Ra⁹⁺ with a weaker or stronger exclusion principle

The radium ion Ra⁹⁺ has 79 electrons and a fixed nucleus, with H = Σᵢ(−½∇ᵢ² − 88/rᵢ) + W (continuum, nonrelativistic, atomic units), where W sums 1/rᵢⱼ over 3081 pairs. Suppose that the electrons were fermions with g spin states: g = 2 is the real case, and g = 79 has the same lowest energy as bosons. Bound the lowest energy E(g) for g = 1, 2, 3, 6, 8 and 79.

Bounds on energies and on their ratios are rounded outwards (lower ones down, upper ones up). Gaps and percentages come from the printed numbers.

Without W, shell n holds gn² particles at −3872/n²:

g | shell populations | Σ 1/(2n²) | E(g) ≥
1 | 1, 4, 9, 16, 25, 24 | 17/6 | −21942
2 | 2, 8, 18, 32, 19 | 219/50 | −33919
3 | 3, 12, 27, 37 | 181/32 | −43802
6 | 6, 24, 49 | 157/18 | −67545
8 | 8, 32, 39 | 61/6 | −78731
79 | 79 | 79/2 | −305888

Smearing the 79 electrons to Gaussians of width s lowers their repulsion, and their difference from a screening charge (charges q shaped like exp(−r²/a²)) has a positive Coulomb energy. Dropping that square gives Onsager's inequality W ≥ Σᵢu(rᵢ) − D, with u(r) = maxₛ[Σq erf(r/√(a² + s²))/r − 1/(√(2π)s)] and D = ΣΣqq′/√(π(a² + a′²)). That leaves independent electrons, whose lowest levels we add up. This holds for every g, with g(2l + 1) places in each level of −½∇² − 88/r + u.

For g = 1, (q, a) = (3.5, 0.037), (13.8, 0.13), (32.7, 0.4), (27.9, 1.1) gives D ≤ 5372.49 and, per electron, the lower bounds 1s −3565.68, 2s −704.02, 2p³ −694.63, 3s −218.97, 3p³ −213.30, 3d⁵ −202.13, 4s −77.16, 4p³ −73.95, 4d⁵ −67.66, 4f⁷ −58.62, 5s −28.06, 5p³ −26.32, 5d⁵ −22.93, 5f⁷ −18.12, 5g⁹ −12.15, 6s −10.86, 6p³ −10.00, 6d⁵ −8.39, 6f⁷ −6.23, 7s −4.99, 7p³ −4.61, 7d⁴ −3.94, so E(1) ≥ −9889.62 − 5372.49 ≥ −15263. Hartree–Fock for 1s 2s 2p³ 3s 3p³ 3d⁵ 4s 4p³ 4d⁵ 4f⁷ 5s 5p³ 5d⁵ 5f⁷ 5g⁹ 6s 6p³ 6d⁵ 6f⁷ 7s 7p³ 7d⁴ gives E(1) ≤ −15081.

For g = 2, (q, a) = (3.5, 0.023), (14.3, 0.085), (34, 0.26), (26.9, 0.71) gives D ≤ 8635.46 (the unrounded sum of self-energies near 212, 960, 1774, 407 and cross terms near 641, 514, 150, 2006, 607, 1365) and, per electron, the lower bounds 1s² −3398.44, 2s² −591.89, 2p⁶ −573.68, 3s² −151.44, 3p⁶ −142.20, 3d¹⁰ −124.47, 4s² −41.01, 4p⁶ −36.73, 4d¹⁰ −28.64, 4f¹⁴ −17.45, 5s² −12.25, 5p⁶ −10.60, 5d¹⁰ −7.71, 6s −5.14, so E(2) ≥ −14826.96 − 8635.46 ≥ −23463. Hartree–Fock for [Xe] 4f¹⁴ 5d¹⁰ 6s gives E(2) ≤ −23076.

For g = 3, (q, a) = (2.6, 0.015), (11, 0.053), (27.8, 0.15), (35.9, 0.48) gives D ≤ 10894.48 and, per electron, the lower bounds 1s³ −3272.05, 2s³ −520.00, 2p⁹ −494.07, 3s³ −119.27, 3p⁹ −107.80, 3d¹⁵ −86.05, 4s³ −30.07, 4p⁹ −25.66, 4d¹⁵ −17.78, 5s³ −9.78, 5p⁷ −8.42, so E(3) ≥ −19117.67 − 10894.48 ≥ −30013. Hartree–Fock for 1s³ 2s³ 2p⁹ 3s³ 3p⁹ 3d¹⁵ 4s³ 4p⁹ 4d¹⁵ 5s³ 5p⁷ gives E(3) ≤ −29454.

For g = 6, (q, a) = (4.6, 0.013), (19.9, 0.052), (38.7, 0.18), (15.8, 0.35) gives D ≤ 17959.61 and, per electron, the lower bounds 1s⁶ −2973.54, 2s⁶ −367.80, 2p¹⁸ −325.35, 3s⁶ −52.22, 3p¹⁸ −38.87, 3d²⁵ −16.14, so E(6) ≥ −27320.82 − 17959.61 ≥ −45281. Hartree–Fock for 1s⁶ 2s⁶ 2p¹⁸ 3s⁶ 3p¹⁸ 3d²⁵ gives E(6) ≤ −44250.

For g = 8, (q, a) = (4.3, 0.011), (5.8, 0.028), (26.7, 0.064), (41.2, 0.24) gives D ≤ 20792.36 and, per electron, the lower bounds 1s⁸ −2830.19, 2s⁸ −317.61, 2p²⁴ −266.64, 3s⁸ −45.47, 3p²⁴ −32.21, 3d⁷ −12.40, so E(8) ≥ −32805.36 − 20792.36 ≥ −53598. Hartree–Fock for 1s⁸ 2s⁸ 2p²⁴ 3s⁸ 3p²⁴ 3d⁵ 4s² gives E(8) ≤ −52322.

For g = 79, (q, a) = (3.3, 0.0056), (22, 0.012), (39.2, 0.023), (14.5, 0.045) gives D ≤ 116857.83 (the unrounded sum of self-energies near 776, 16091, 26654, 1864 and cross terms near 6186, 6166, 1191, 37511, 7729, 12691) and, per electron, the lower bounds 1s⁷⁹ −685.19, so E(79) ≥ −54130.01 − 116857.83 ≥ −170988. Hartree–Fock for 1s⁷⁹ gives E(79) ≤ −163482. By hand, 79 copies of exp(−ζr) with ζ = 88 − 5 × 78/16 = 63.625 give −79ζ²/2 ≤ −159901.

Each gap, split by evaluating the steps in the determinant, against its exchange and self-interaction energy X (uncertified):

g | gap | gap/upper bound's size | smearing loss | dropped square | the rest | X | gap/X
1 | 182 | 1.2% | 66 | 113 | 3 | 313 | 0.58
2 | 387 | 1.7% | 167 | 216 | 4 | 398 | 0.97
3 | 559 | 1.9% | 246 | 308 | 5 | 450 | 1.2
6 | 1031 | 2.3% | 452 | 571 | 8 | 580 | 1.8
8 | 1276 | 2.4% | 554 | 712 | 10 | 630 | 2.0
79 | 7506 | 4.6% | 2861 | 4588 | 57 | 1471 | 5.1

Thomas–Fermi theory would make E proportional to g^(2/3), which ratios of the bounds can test.

g | (g/2)^(2/3) | E(g)/E(2), certified | that scaling is
1 | 0.630 | 0.642 to 0.662 | too small
3 | 1.310 | 1.255 to 1.301 | too large
6 | 2.080 | 1.885 to 1.963 | too large
8 | 2.520 | 2.229 to 2.323 | too large
79 | 11.598 | 6.967 to 7.410 | too large

So the exclusion principle costs Ra⁹⁺ between 140019 and 147912 hartree.